Rotational levels of ²⁸Si¹⁴N⁻ up to J = 80

For the ¹Σ⁺ state of ²⁸Si¹⁴N⁻, let ρ = r/(1.603 Å) > 0 be the scaled bond length and z = 1 − 1/ρ. At rotational quantum number J, in cm⁻¹,

H_J = 0.703(−d²/dρ² + J(J + 1)/ρ²) + V, V = 454000z² − 416000z³ − 605000z⁴ + 62000z⁵ + 12000000z⁶.

The constant B = 0.703 belongs to the reduced mass 9.3321 u. V was fitted to CCSD(T)/def2-TZVPPD energies from 1.39 to 1.89 Å (rms error 5 cm⁻¹ about its unrounded minimum) and made to keep a single well outside that range; the rounded numbers define H_J.

Bound the lowest eigenvalue E(J) for J ≤ 80, and the rotational constant B₀ = 0.703⟨1/ρ²⟩ of the J = 0 state. All claims are about this model, not about experiment.

Bounds, including the coefficients of linear ones, the range of B₀'s percentage change and any figure marked "at least", are rounded outwards (lower ones down, upper ones up). Gaps and percentages come from the printed numbers.

By Sturm's theorem V ≥ 360800(z − 0.00031)² − 0.2 for all z < 1. The right side is Kratzer's potential, 360800/ρ² − 721376.3/ρ + 360576.1. Its 1/ρ² term joins the centrifugal one, leaving a Coulomb problem at any J. With g = 360800/0.703 = 513229.018 and n = ½ + √(g + (J + ½)²),

E(J) ≥ 360800·0.99969²·(1 − g/n²) − 0.2.

At J = 0, n = 716.900215 and E ≥ 502; at J = 80, n = 721.408641 and E ≥ 4989. The curve 360000z² − 6, also under V and with its own g = 512091.038, gives a lower bound β on the next level when n is raised by 1.

Trial functions ρ^p exp(−bρ) have rational moments. For J = 0 take p = 801.7 and b = 800, so that (1603.4 − k)⟨zᵏ⁺¹⟩ = (3.4 − 2k)⟨zᵏ⟩ + k⟨zᵏ⁻¹⟩ and ⟨z⟩ = 0.00212, ⟨z²⟩ = 0.000625917, ⟨z³⟩ = 2.414×10⁻⁶, ⟨z⁴⟩ = 1.17×10⁻⁶, ⟨z⁵⟩ = 2.67×10⁻⁹ and ⟨z⁶⟩ = 3.65×10⁻⁹. The kinetic energy is 0.703·800²/1602.4 = 280.779 and ⟨V⟩ = 284.166 − 1.004 − 0.707 + 0.0002 + 0.044. The sum ε, rounded up below, is an upper bound, and with the variance σ² Temple's lower bound is ε − σ²/(β − ε).

J | Kratzer's bound | p | b | ε | σ² | β | Temple's bound
0 | 502 | 801.7 | 800 | 563.28 | 251 | 1498 | 563.00
20 | 796 | 802.2 | 800 | 857.29 | 250 | 1791 | 857.01
40 | 1648 | 799.7 | 796 | 1709.14 | 256 | 2640 | 1708.85
60 | 3050 | 796.2 | 790 | 3112.42 | 266 | 4037 | 3112.13
80 | 4989 | 794.7 | 785 | 5056.58 | 265 | 5969 | 5056.28

At J = 80 the gap between the bounds, relative to the rotational energy 4493, is 1.5% with Kratzer's curve (200 ms) and 0.0067% with Temple's (50 ms, given β). Mixing in the powers ρ^(p−2) to ρ^(p+2) gives [5056.48966, 5056.48976], or 2.2×10⁻⁶% (4 ms, given β, p and b), and with ρ^(p−4) to ρ^(p+4) the gap is 2.2×10⁻⁷% (7 ms). Those nine functions give 563.20274 ≤ E(0) ≤ 563.20275, 857.21193 ≤ E(20) ≤ 857.21194, 1709.05417 ≤ E(40) ≤ 1709.05418, 3112.33850 ≤ E(60) ≤ 3112.33851 and 5056.48973 ≤ E(80) ≤ 5056.48974.

H_J is linear in λ = J(J + 1), so E is a minimum of linear functions and concave in λ. It lies above the chord from λ = 0 to 6480, and below the line given by the J = 0 trial function, whose ⟨1/ρ²⟩ is 1600²/(1603.4·1602.4). For all 81 values of J at once,

563.2 + 0.693408λ ≤ E(J) ≤ 563.28 + 0.700459λ.

At J = 40 (λ = 1640) this reads 1700.38912 ≤ E ≤ 1712.03276. The chord loses 8.7 there, against 61 for Kratzer's curve.

B₀ is the slope at λ = 0, so it lies between the slopes of the chords on either side. The operator is just as well defined for the unphysical λ = ±¼. Thirteen functions give E ≥ 563.027624137 at λ = −¼, E ≤ 563.202744337 at 0 and E ≥ 563.377864397 at ¼, so 0.70048024 ≤ B₀ ≤ 0.70048080. Zero-point motion thus changes the rotational constant of ²⁸Si¹⁴N⁻ by −0.3585% to −0.3583%. Dunham's first-order estimate, with ω = 2√(0.703·454000) and a₁ = −416000/454000 − 2, is B + 3B²(1 + a₁)/ω = 0.70048545, too high by at least 4.6×10⁻⁶.

Concavity also makes the rigid rotor E(0) + B₀λ an upper bound. Its certified excess, beside the usual centrifugal estimate (0.703²/454000)λ², is:

J | excess | estimate
20 | [0.19250, 0.19276] | 0.192023
40 | [2.93615, 2.93710] | 2.92781
60 | [14.6219, 14.6240] | 14.5820
80 | [45.8249, 45.8287] | 45.709

At J = 80 the estimate is too low by at least 0.11.

Gaps and ratios use the printed bounds unless stated. Intermediate decimals and uncertified values are each rounded from full precision.